Orientation of 1,1,1-trifluoroethane in 200 kV/cm

Treat 1,1,1-trifluoroethane (SMILES CC(F)(F)F) as a rigid symmetric top with B = 5.169 GHz. A static field of 200 kV/cm acts on its dipole of 2.37 D (B3LYP/def2-SVPD). The coupling is 0.5034 GHz per D·kV/cm. In units of B, rounded, with constants dropped and nuclear spin ignored,

H = J² − 46.2 cos θ,

where θ is the angle between axis and field. The angular momentum J has projection M = 1 on the field and K = −1 on the axis. Bound the lowest energy E in this sector, and its ⟨cos θ⟩. All claims are about this model, not about experiment.

Bounds, including derived ones and the tabulated min U and max U, are rounded outwards (lower ones down, upper ones up). Slacks come from the printed numbers.

Put c = cos θ and write the state's θ dependence as (1 − c)f(c). Then H takes f to −(1 − c²)f″ + (2 + 4c)f′ + (2 − 46.2c)f. Dropping the derivatives gives E ≥ −44.20, from c = 1. The field-free state f = 1 has ⟨c⟩ = −0.5 and ⟨c²⟩ = 0.4, so E ≤ 25.10.

For f = exp(∫W dc) the local energy is

U = 2 − 46.2c + (2 + 4c)W − (1 − c²)(W′ + W²),

and Barta's inequalities put E between its least and greatest values on [−1, 1]. The least is concave in W, so finding a good polynomial W is a convex problem.

W = 4.5 gives U = −9.25 − 28.2c + 20.25c², with minimum −19.068 at c = 0.7.

W = 5.391 − 1.109c gives U ≈ −15.1719 − 14.8968c + 22.288c² − 11.9572c³ + 1.2299c⁴, with minima −18.510 at c = 0.6 and −18.508 at c = 1.

W = 5.7677 − 2.005c + 0.544c² gives U ≈ −17.72596 − 5.09872c + 14.03408c² − 17.68304c³ + 9.99935c⁴ − 2.18144c⁵ + 0.29594c⁶, with minima −18.4178 at c = 0.43 and −18.4184 at c = 0.8.

In the table, Ritz's upper bound uses a polynomial f of one degree more than W. Degree 25 gives E ≤ −18.40779966, which is 43.5 below the field-free state's energy. Slack is the distance from min U up to that bound, relative to 43.5. The moments are those of the dual optimum, an uncertified distribution on the lowest points of U.

degree of W | min U | slack | max U | Ritz | ⟨c⟩ | ⟨c²⟩ | time
0 | −19.07 | 1.5% | 40 | 1 | 0.688 | 0.474 | 40 ms
1 | −18.51 | 0.23% | 36 | −11.1 | 0.686 | 0.498 | 50 ms
2 | −18.419 | 0.026% | 32 | −16.1 | 0.687 | 0.501 | 70 ms
3 | −18.4103 | 0.0057% | 30 | −17.89 | 0.687 | 0.501 | 100 ms
5 | −18.40793 | 0.00030% | 25 | −18.4008 | 0.687 | 0.501 | 200 ms
7 | −18.407811 | 2.6×10⁻⁵% | 21 | −18.407782 | 0.687 | 0.501 | 300 ms
10 | −18.40780022 | 1.3×10⁻⁶% | 15 | −18.40779966 | 0.687 | 0.501 | 600 ms

The state of degree 25 has ⟨c⟩ = 0.687 and ⟨c²⟩ = 0.501. Altogether −18.40780022 ≤ E ≤ −18.40779966, or about −95.15 GHz for 1,1,1-trifluoroethane. Barta's lower bound is closer than Ritz's upper one at degree 0, 1, 2, 3, 5 and 7. The constant W = 46.2/4 would make U flat, and the bound exact, if the cos²θ coupling were W² ≈ 133 in place of 0.

E is concave in the coupling x = 46.2 of cos θ, with slope −⟨cos θ⟩. Lower bounds on either side (each from its own W), with the Ritz bound at x (rounded up), therefore enclose the slope. W of degree 0 gives E ≥ −0.8 at x = 16.2 and E ≥ −41 at 76.2, so (−0.8 + 18.4)/30 ≤ ⟨cos θ⟩ ≤ (−18.4 + 41)/30, or 0.58 ≤ ⟨cos θ⟩ ≤ 0.76. W of degree 1 gives E ≥ −11.84 at x = 36.2 and E ≥ −25.53 at 56.2, so (−11.84 + 18.4)/10 ≤ ⟨cos θ⟩ ≤ (−18.4 + 25.53)/10, or 0.656 ≤ ⟨cos θ⟩ ≤ 0.713. W of degree 10 gives E ≥ −18.3871819 at x = 46.17 and E ≥ −18.4284217 at 46.23, so (−18.3871819 + 18.4077996)/0.03 ≤ ⟨cos θ⟩ ≤ (−18.4077996 + 18.4284217)/0.03, or 0.68725 ≤ ⟨cos θ⟩ ≤ 0.68741. The mean dipole of 1,1,1-trifluoroethane along the field is between 1.62878 and 1.62917 D.

Gaps and ratios use the printed bounds unless stated. Intermediate decimals and uncertified values are each rounded from full precision. The final lower bound is the table's at degree 10.